Young-diagram inequalities for the SU(5) chain of linear tetramers

For each n ∈ ℤ, the sites aₙ, bₙ, cₙ and dₙ have five states (colours), P swaps two sites, and

H = Σₙ [2 [P(aₙ, bₙ) + P(cₙ, dₙ)] + 3 P(bₙ, cₙ) + 4 P(dₙ, aₙ₊₁)].

Bound the ground-state energy per cell, e, in exact rationals.

Bounds and percentage ranges are rounded outwards (lower ends down, upper ends up), but values after ≈ are rounded to the nearest. The gap and percentages come from the printed bounds.

Averaged over n, let x = ⟨P(aₙ, bₙ) + P(cₙ, dₙ)⟩/2, y = ⟨P(bₙ, cₙ)⟩ and z = ⟨P(dₙ, aₙ₊₁)⟩, so that e = 4x + 3y + 4z. A block here is two groups of sites, with one coupling inside each and one between them. The sum P(A) of all swaps in a group equals Σ(column − row) over the boxes of its Young diagram, which has at most five rows and is written by row lengths. The swaps across are P(A; B) = P(A ∪ B) − P(A) − P(B), and α⊗β → γ gives the diagrams of A, B and A ∪ B. A block's lowest level, averaged over its images under the lattice's symmetries, is a linear inequality on the means, and a linear program combines these.

Single bonds give x ≥ −1, y ≥ −1 and z ≥ −1, so e ≥ −4 − 3 − 4 = −11. Such blocks of three, four, five or six gain nothing in x, y and z alone.

Bring in the uncoupled p = ⟨P(aₙ, cₙ) + P(bₙ, dₙ)⟩/2, q = ⟨P(cₙ, aₙ₊₁) + P(dₙ, bₙ₊₁)⟩/2 and r = ⟨P(bₙ, aₙ₊₁) + P(dₙ, cₙ₊₁)⟩/2, which must cancel in the end:
- 2P(a₁, c₁; b₁) − P(a₁, c₁) is least for [11]⊗[1] → [111], at 2(−3 + 1) − (−1) = −3, tied with [2]⊗[1] → [21], so 2x + 2y − p ≥ −3.
- 2P(c₁, a₂; d₁) − P(c₁, a₂) is least for [11]⊗[1] → [111], at 2(−3 + 1) − (−1) = −3, tied with [2]⊗[1] → [21], so 2x + 2z − q ≥ −3.
- P(b₁, c₁, b₂, c₂; d₁, a₂) is least for [211]⊗[11] → [21111], at −9 + 2 + 1 = −6, so x + p + q + r ≥ −3.
- 2P(b₁, a₂; d₁) − P(b₁, a₂) is least for [11]⊗[1] → [111], at 2(−3 + 1) − (−1) = −3, tied with [2]⊗[1] → [21], so 2z + 2p − r ≥ −3.
Then e = (4/3)(2x + 2y − p) + (4/9)(2x + 2z − q) + (4/9)(x + p + q + r) + (1/3)y + (20/9)z + (4/9)(2z + 2p − r) ≥ −4 − 4/3 − 4/3 − 1/3 − 20/9 − 4/3 = −95/9 ≈ −10.5556. An optimal point is x = −8/9, y = −1, z = −1, p = −7/9, q = −7/9, r = −5/9.

Bring in the uncoupled t = ⟨P(bₙ, bₙ₊₁) + P(cₙ, cₙ₊₁)⟩/2, which must cancel in the end:
- P(b₁, a₂, c₂; c₁, d₁, b₂) is least for [111]⊗[21] → [21111], at −9 + 3 − 0 = −6, tied with [21]⊗[111] → [21111], so x + 2y + z + p + q + r + 2t ≥ −6.
- 3P(b₁, a₂, b₂; d₁) − P(b₁, a₂, b₂) is least for [111]⊗[1] → [1111], at 3(−6 + 3) − (−3) = −6, tied with [21]⊗[1] → [211] and [3]⊗[1] → [31], so −x + 3z + 3p + 3q − r − t ≥ −6.
- 2P(b₁, b₂; d₁) − P(b₁, b₂) is least for [11]⊗[1] → [111], at 2(−3 + 1) − (−1) = −3, tied with [2]⊗[1] → [21], so 2p + 2q − t ≥ −3.
Then e = (1/6)(x + 2y + z + p + q + r + 2t) + (2x + 2y − p) + (1/6)(−x + 3z + 3p + 3q − r − t) + (2x + 2z − q) + (2/3)y + (4/3)z + (1/6)(2p + 2q − t) ≥ −1 − 3 − 1 − 3 − 2/3 − 4/3 − 1/2 = −21/2 = −10.5. An optimal point is x = −7/8, y = −1, z = −1, p = −3/4, q = −3/4, r = −5/8, t = 0.

All two-group blocks of up to six among seven consecutive sites (ordered a₁, b₁, c₁, d₁, a₂, …), with 15 unknowns, give e ≥ −661/63 ≈ −10.4921 from 9 inequalities, a separate certificate that is not printed. The uncoupled p, q, r and t were picked with hindsight, by trying subsets of the means in this program's certificate.

From above, take products of antisymmetrized blocks. A swap is −1 inside one, and between blocks its mean is the chance of equal colours. Periods of 1, 2 and 3 cells were searched.
- Single sites, repeated every cell: give colour 1 to a₁, c₁ and colour 2 to b₁, d₁. Then x = 0, y = 0 and z = 0, so e ≤ 0.
- Pairs, repeated every cell: antisymmetrize b₁c₁ in colours {1, 2} and d₁a₂ in colours {3, 4}. Then x = 0, y = −1 and z = −1, so e ≤ −7.
- Up to five sites, repeated every two cells: antisymmetrize d₁a₂b₂c₂ in colours {1, 2, 3, 4} and d₂a₃b₃c₃ in colours {1, 2, 3, 5}. Then x = (−2×1 + 2×3/16)/4 = −13/32, y = −1 and z = −1, so e ≤ −69/8 = −8.625.

Numerically, weighted clusters of 7 sites certify e ≥ −10.210 (0.1 s for the best cluster tried), and a matrix-product state of bond dimension 32 certifies e ≤ −9.673 (13 s). The gap between the rational bounds −661/63 (from all two-group blocks) and −69/8 is 1.87, about 16% of the best upper bound's depth below the infinite-temperature energy of 2.2. By the numerical bounds, the rational lower bound's own error is 15 to 44% of that gap.

The matrix-product state has x = −0.785, y = −0.909, z = −0.951, p = −0.464, q = −0.567, r = −0.217 and t = 0.190 (uncertified).